Three strictly correlated electrons in a nanocrystal of 9 cubes

In continuous space, the density ρ is constant on unit cubes, listed with their lowest corners: A (1,1,0) 0.1, B (1,0,1) 0.3, C (0,1,1) 0.3, D (1,1,1) 0.2, E (0,2,1) 0.15, F (0,0,2) 0.95, G (1,0,2) 0.4, H (0,1,2) 0.4, J (0,2,2) 0.2. Pairs at distance d repel with w = 1/d. V is the least mean repulsion of any plan, a joint distribution of the 3 positions with density ρ.

Bounds on V are rounded outwards (lower ones down, upper ones up). Gaps come from the printed numbers.

With ∫rρ = (2.5, 3.2, 6.35) and ∫r²ρ = 22.700, the mean d² of a pair is at most (22.700 − 56.813/3) ≈ 3.762, which would need a fixed centre of mass. As w is falling and convex in d², V ≥ 1.546.

A plan on cell centres becomes a continuous one, with the same distances, when all particles slide together across their cells. This one gives V ≤ 2.030:
probability | cells | d² | repulsion, rounded
0.1 | AFH | 6, 5, 1 | 0.4082 + 0.4472 + 1.0000 = 1.8554
0.05 | BEF | 5, 2, 5 | 0.4472 + 0.7071 + 0.4472 = 1.6015
0.05 | BFH | 2, 3, 1 | 0.7071 + 0.5774 + 1.0000 = 2.2845
0.2 | BFJ | 2, 6, 4 | 0.7071 + 0.4082 + 0.5000 = 1.6153
0.3 | CFG | 2, 3, 1 | 0.7071 + 0.5774 + 1.0000 = 2.2845
0.2 | DFH | 3, 2, 1 | 0.5774 + 0.7071 + 1.0000 = 2.2845
0.05 | EFG | 5, 6, 1 | 0.4472 + 0.4082 + 1.0000 = 1.8554
0.05 | EGH | 6, 2, 2 | 0.4082 + 0.7071 + 0.7071 = 1.8224

For a lower bound, take any plan and round each coordinate up or down at random, independently and without bias, to a mesh of spacing h. That adds a variance of h²/6 on average, so if w″ ≤ κ the repulsion rises by at most κh²/6 for each pair and axis, or 3κh²/2 in all. Lowering 1/d to (3c² − d²)/(2c³) for d < c makes κ = 2/c³. Whatever the plan, each cell's weight goes equally to its corners, giving node occupations m. So for any potential u on the nodes, the rounded plan costs at least the mesh bound, Σmu + min(repulsion − Σu), minimized over all their configurations. For h = 1 and c = 2.2, with an optimal u rounded:
y = 1, z = 0, x = 1, 2: m = 0.0125, 0.0125; u = 0.126, 0.035
y = 2, z = 0, x = 1, 2: m = 0.0125, 0.0125; u = 0.074, 0
y = 0, z = 1, x = 1, 2: m = 0.0375, 0.0375; u = 0.309, 0.182
y = 1, z = 1, x = 0, 1, 2: m = 0.0375, 0.1125, 0.075; u = 0.345, 0.423, 0.26
y = 2, z = 1, x = 0, 1, 2: m = 0.05625, 0.09375, 0.0375; u = 0.234, 0.296, 0.182
y = 3, z = 1, x = 0, 1: m = 0.01875, 0.01875; u = 0.052, 0.087
y = 0, z = 2, x = 0, 1, 2: m = 0.11875, 0.20625, 0.0875; u = 0.395, 0.465, 0.309
y = 1, z = 2, x = 0, 1, 2: m = 0.20625, 0.31875, 0.1125; u = 0.517, 0.619, 0.423
y = 2, z = 2, x = 0, 1, 2: m = 0.13125, 0.15625, 0.025; u = 0.381, 0.467, 0.296
y = 3, z = 2, x = 0, 1: m = 0.04375, 0.04375; u = 0.126, 0.189
y = 0, z = 3, x = 0, 1, 2: m = 0.11875, 0.16875, 0.05; u = 0.309, 0.395, 0.231
y = 1, z = 3, x = 0, 1, 2: m = 0.16875, 0.21875, 0.05; u = 0.431, 0.517, 0.345
y = 2, z = 3, x = 0, 1: m = 0.075, 0.075; u = 0.296, 0.381
y = 3, z = 3, x = 0, 1: m = 0.025, 0.025; u = 0.072, 0.126
Rounded down, Σmu is 1.1909 and the minimum is 0.1883, with particles at (1, 2, 0), (1, 1, 2) and (1, 1, 3).

Finer meshes, with upper bounds from sliding plans across cells of side h (the best of which stands for V in gap/V), give
h | nodes | c | mesh bound | 3κh²/2, rounded up | V ≥ | V ≤ | gap/V | time
1 | 35 | 2.2 | 1.379 | 0.282 | 1.097 | 2.030 | 54% | 0.03 s
1/2 | 157 | 1.8 | 1.573 | 0.129 | 1.444 | 1.775 | 19% | 0.5 s
1/3 | 421 | 1.6 | 1.634 | 0.082 | 1.552 | 1.730 | 10% | 7 s

Averages over the finest plan (uncertified):
one electron in | the others' centre | nearest neighbour
A, around (1.5, 1.5, 0.5) | (0.7, 0.8, 2.4) | 2.1
B, around (1.5, 0.5, 1.5) | (0.5, 1.3, 2.4) | 1.6
C, around (0.5, 1.5, 1.5) | (1.0, 0.7, 2.5) | 1.6
D, around (1.5, 1.5, 1.5) | (0.6, 0.8, 2.5) | 1.7
E, around (0.5, 2.5, 1.5) | (0.8, 0.6, 2.4) | 2.0
F, around (0.5, 0.5, 2.5) | (1.0, 1.3, 1.9) | 1.4
G, around (1.5, 0.5, 2.5) | (0.5, 1.4, 2.0) | 1.4
H, around (0.5, 1.5, 2.5) | (1.1, 0.8, 1.8) | 1.4
J, around (0.5, 2.5, 2.5) | (0.9, 0.6, 2.1) | 1.9